The one-dimensional soft-Coulomb model of [He–H–H–H]⁺

Four electrons on a continuous line repel by w(r) = 1/√(r² + 1), in atomic units. Fixed nuclei of charges 2, 1, 1 and 1 at x = −4.25, −2.75, 1.25 and 4.25 attract each with v(x) = −2/√((x + 4.25)² + 1) − 1/√((x + 2.75)² + 1) − 1/√((x − 1.25)² + 1) − 1/√((x − 4.25)² + 1). E is the lowest singlet, and E′ the lowest triplet. Nuclear repulsion is not included.

Bounds, including those on v and orbital energies, are rounded outwards (lower ones down, upper ones up). Gaps come from the printed numbers.

Cutting the line at ±14 with Neumann conditions can only lower E, and v ≥ −0.413 outside. With one, two, three or four electrons out there, their repulsion dropped and the rest bounded as below, the energy is at least −5.436 − 0.413 = −5.849, −4.166 − 2 × 0.413 = −4.992, −2.442 − 3 × 0.413 = −3.681 or −4 × 0.413 = −1.652. So a lower bound for |x| < 14 holds on the whole line, up to −5.849.

At the nuclei, v(−4.25) = −2 − 1/√3.25 − 1/√31.25 − 1/√73.25 = −2.850, v(−2.75) = −2/√3.25 − 1 − 1/√17 − 1/√50 = −2.493, v(1.25) = −2/√31.25 − 1/√17 − 1 − 1/√10 = −1.917 and v(4.25) = −2/√73.25 − 1/√50 − 1/√10 − 1 = −1.691. Inside the cuts, orbitals 1 to 6 have energies of at least −2.442, −1.783, −1.629, −1.378, −1.190, −0.940. Dropping w gives E ≥ −2 × 2.442 − 2 × 1.783 = −8.450.

A preliminary trial state gives E ≤ −6.2. Bazley's inequality w ≥ P[P(w + c)⁻¹P]⁻¹P − c holds for any projection P and shift c > 0. If P keeps the orbital products with energy under the cutoff −6.2 + 6c, all others stay at or above −6.2, and a finite matrix gives the bound. Projected singly, the pairs in the orbitals (1,1,2,2), even or odd under exchange, would trade means for harmonic means:
pair | number | ⟨w⟩ | 1/⟨1/(w + 0.02)⟩ − 0.02
(1,1) even | 1 | 0.749 | 0.683
(1,2) odd | 3 | 0.529 − 0.089 ≈ 0.440 | 0.375
(1,2) even | 1 | 0.529 + 0.089 ≈ 0.618 | 0.480
(2,2) even | 1 | 0.517 | 0.382
First order is about −8.450 + 0.749 + 3 × 0.440 + 0.618 + 0.517 ≈ −5.246. The cutoff −6.08 keeps 138 singlets and gives −6.223. The best trial state's main configurations in the first eight orbitals have these uncertified weights.
orbitals | energy | in that matrix's lowest state | in the best trial state
(1,1,3,3) | −2 × 2.442 − 2 × 1.629 = −8.142 | 0.2874 | 0.2879
(1,1,2,3) | −2 × 2.442 − 1.783 − 1.629 = −8.296 | 0.2657 | 0.2617
(1,1,2,4) | −2 × 2.442 − 1.783 − 1.378 = −8.045 | 0.1379 | 0.1349
(1,1,3,4) | −2 × 2.442 − 1.629 − 1.378 = −7.891 | 0.1334 | 0.1339
(1,1,3,5) | −2 × 2.442 − 1.629 − 1.190 = −7.703 | 0.0328 | 0.0327
(1,1,2,2) | −2 × 2.442 − 2 × 1.783 = −8.450 | 0.0301 | 0.0295
(1,1,3,6) | −2 × 2.442 − 1.629 − 0.940 = −7.453 | 0.0234 | 0.0236
all others | – | 0.0893 | 0.0958

Rayleigh–Ritz with walls at ±14 gives upper bounds, and gaps are relative to w's effect, 2.24.
c | cutoff | Neumann states | lower | upper | gap | time
0.02 | −6.08 | 138 | −6.223 | −6.204 | 0.85% | 0.12 s
0.15 | −5.3 | 386 | −6.2140 | −6.2068 | 0.32% | 0.25 s
0.3 | −4.4 | 1044 | −6.2108 | −6.2077 | 0.14% | 0.90 s
So −6.2108 ≤ E ≤ −6.2077. Removing electrons in turn (the least spin is lowest, by Lieb–Mattis) leaves [He–H–H–H]²⁺ in [−5.43489, −5.43390], costing 0.77281 to 0.77690, then [He–H–H–H]³⁺ in [−4.16559, −4.16557], costing 1.26831 to 1.26932, then [He–H–H–H]⁴⁺ in [−2.44121, −2.44120], costing 1.72436 to 1.72439.

The same method encloses the other state.
state | bound without w (inside the cuts) | main orbitals and weight | lower | upper | minus E
lowest triplet | −8.296 | (1,1,3,4), 36% | −6.1512 | −6.1479 | [0.0565, 0.0629]

Moving the four nuclei gives:
spacings | nuclear repulsion | that plus E | E′ − E (≥ 0 by Lieb–Mattis)
0.5, 3, 2 | 3.6556 | [−3.5186, −3.5146] | [0.1682, 0.1797]
1, 3.5, 2.5 | 2.9414 | [−3.7262, −3.7202] | [0.0982, 0.1109]
1.5, 4, 3 | 2.40104 | [−3.8098, −3.8066] | [0.0565, 0.0629]
2, 4.5, 3.5 | 2.0132 | [−3.8103, −3.8041] | [0.0258, 0.0388]
3, 5.5, 4.5 | 1.5149 | [−3.7308, −3.7223] | [0, 0.0164]
So along this path the total has a local minimum between (1, 3.5, 2.5) and (3, 5.5, 4.5).